Building a superpotential for a Coulomb potential with a Gaussian core, one function at a time

In the continuum in three dimensions, H = −½∇² + V(r) in atomic units, with V(r) = −1/r + 10e^(−0.25r²). Bound the lowest level E with ℓ = 0 and with ℓ = 1 by factorizing H. Errors are relative to the binding energy.

Bounds are rounded outwards (lower ones down, upper ones up). Errors come from the printed numbers, unless stated otherwise.

For ℓ = 0 and any φ(r), let A = d/dr − 1/r + φ. On reduced radial functions H = ½A†A + L, where L = V + ½(φ′ + 2φ/r − φ²), so E ≥ inf L (Barta), as A†A ≥ 0. If the solution of Au = 0 has a finite norm and energy, it gives the upper bound ⟨L⟩. Maximizing inf L is a convex problem. Of 27 candidate terms, each step adds the one that does best and can be rounded and proved in interval arithmetic, with near ties going to the shorter formula. A few of the others, picked by rank, are compared with it, using unrounded and uncertified optima. The tables give each step's bounds, L at a few radii, and the time to round and prove the lower bound. Errors are measured from the middle of the node count's interval.

1. Alone, 1/√r leaves an error of 80%. Using 1/r instead would make it 1.1 times as large, and using 1/(2 + r) instead would make it 1.2 times as large. With φ = 0.3/√r, L = 0.225/r^(3/2) − 1.045/r + 10e^(−0.25r²) ≥ −0.1705, tightest at r ≈ 5.2. Here u = r exp(−0.6√r).
2. Adding r e^(−0.5r) removes 69% of the error. That gain would be 86% as large with 1/(2 + r), 49% with r e^(−0.04r²) and under 1% with 1/r. With φ = 1.4/√r − 1.5r e^(−0.5r), L = 1.05/r^(3/2) − 1.98/r − 2.25e^(−0.5r) + 2.1√r e^(−0.5r) + 0.375r e^(−0.5r) − 1.125r²e^(−r) + 10e^(−0.25r²) ≥ −0.1182, tightest at r ≈ 4.9 and 11. Here u = r exp(−2.8√r − 6e^(−0.5r) − 3r e^(−0.5r)).
3. Adding r e^(−0.04r²) removes 73% of the error. That gain would be 58% as large with e^(−0.5r), 16% with 1/(10 + r) and under 1% with a constant. With φ = 1.4/√r − 3.5r e^(−0.5r) + 0.378r e^(−0.04r²), L = 1.05/r^(3/2) − 1.98/r + 0.567e^(−0.04r²) − 0.5292√r e^(−0.04r²) − 0.01512r²e^(−0.04r²) − 5.25e^(−0.5r) + 4.9√r e^(−0.5r) + 0.875r e^(−0.5r) − 0.071442r²e^(−0.08r²) + 1.323r²e^(−0.02r(25 + 2r)) − 6.125r²e^(−r) + 10e^(−0.25r²) ≥ −0.101, tightest at r ≈ 4.5, 8.2 and 14.
4. Adding r e^(−0.25r²) removes 68% of the error. That gain would be 19% as large with r e^(−0.1r). With φ = 1.31/√r − 3.15r e^(−0.5r) + 0.3086r e^(−0.04r²) − 1.8r e^(−0.25r²), φ′ = −0.655/r^(3/2) + 1.575(r − 2)e^(−0.5r) + 0.012344(25 − 2r²)e^(−0.04r²) + 0.9(r² − 2)e^(−0.25r²) and L ≥ −0.0966, tightest at r ≈ 4.9, 8.2 and 13.

A validated node count gives −0.0945446 < E < −0.0945445.
step | lower | error | upper | error | L(4) | L(5.8) | L(8) | L(11) | L(20) | time
1 | −0.1705 | 80% | 0.014 | 115% | −0.0500 | −0.1618 | −0.1207 | −0.0888 | −0.0497 | 9 ms
2 | −0.1182 | 25% | −0.0164 | 83% | −0.0434 | −0.1044 | −0.1027 | −0.1174 | −0.0866 | 30 ms
3 | −0.101 | 6.8% | −0.0916 | 3.1% | −0.0800 | −0.0901 | −0.1008 | −0.0985 | −0.0857 | 50 ms
4 | −0.0966 | 2.2% | −0.094477 | 0.071% | −0.0759 | −0.0933 | −0.0965 | −0.0953 | −0.0806 | 80 ms

Refitting without one term multiplies the final unrounded error by ∞ (1/√r), 13 (r e^(−0.5r)), 6.1 (r e^(−0.04r²)) and 3.2 (r e^(−0.25r²)). At step 3 the dual optimum (uncertified), the lowest-energy distribution that these terms can't rule out, puts probabilities 0.202, 0.734 and 0.064 at r ≈ 4.54, 8.13 and 13.7. Its ⟨r⟩ ≈ 7.76 and ⟨V⟩ ≈ −0.128 compare with the true 8.39 and −0.122.

For ℓ = 1, L = V + ½(φ′ + 4φ/r − φ²).

1. Alone, 1/(20 + r) leaves an error of 55%. Using e^(−0.05r) instead would make it about the same, and using a constant instead would make it 1.1 times as large. With φ = 10/(20 + r), L = −1/r + 20/(r(20 + r)) − 55/(20 + r)² + 10e^(−0.25r²) ≥ −0.1193, tightest at r ≈ 5.7. Here u = r² (20 + r)⁻¹⁰.
2. Adding r e^(−0.5r) removes 69% of the error. That gain would be 98% as large with r/(4 + r²). With φ = 12.3/(20 + r) − 0.8r e^(−0.5r), L = −1/r + 24.6/(r(20 + r)) − 2e^(−0.5r) + 0.2r e^(−0.5r) − 81.795/(20 + r)² + 9.84r e^(−0.5r)/(20 + r) − 0.32r²e^(−r) + 10e^(−0.25r²) ≥ −0.0901, tightest at r ≈ 5.2 and 11. Here u = r² (20 + r)^(−12.3) exp(−3.2e^(−0.5r) − 1.6r e^(−0.5r)).
3. Adding r e^(−0.04r²) removes 69% of the error. That gain would be 8.9% as large with r e^(−0.2r). With φ = 12.7/(20 + r) − 2.5r e^(−0.5r) + 0.299r e^(−0.04r²), φ′ = −12.7/(20 + r)² + 1.25(r − 2)e^(−0.5r) + 0.01196(25 − 2r²)e^(−0.04r²) and L ≥ −0.0811, tightest at r ≈ 4.7, 8.0 and 14.

A validated node count gives −0.07710 < E < −0.07709.
step | lower | error | upper | error | L(4) | L(6.3) | L(8.9) | L(12) | L(20) | time
1 | −0.1193 | 55% | 0.216 | 380% | 0.0460 | −0.1170 | −0.1005 | −0.0850 | −0.0594 | 9 ms
2 | −0.0901 | 17% | −0.0524 | 32% | 0.0132 | −0.0820 | −0.0853 | −0.0893 | −0.0701 | 20 ms
3 | −0.0811 | 5.2% | −0.0757 | 1.8% | −0.0463 | −0.0761 | −0.0801 | −0.0791 | −0.0716 | 40 ms

At step 3 the dual optimum (uncertified), the lowest-energy distribution that these terms can't rule out, puts probabilities 0.16, 0.59 and 0.25 at r ≈ 4.78, 8.10 and 14.4. Its ⟨r⟩ ≈ 9.14 and ⟨V⟩ ≈ −0.118 compare with the true 9.30 and −0.114.

These factorizations alone put the excitation energy between 0.0133 and 0.0209.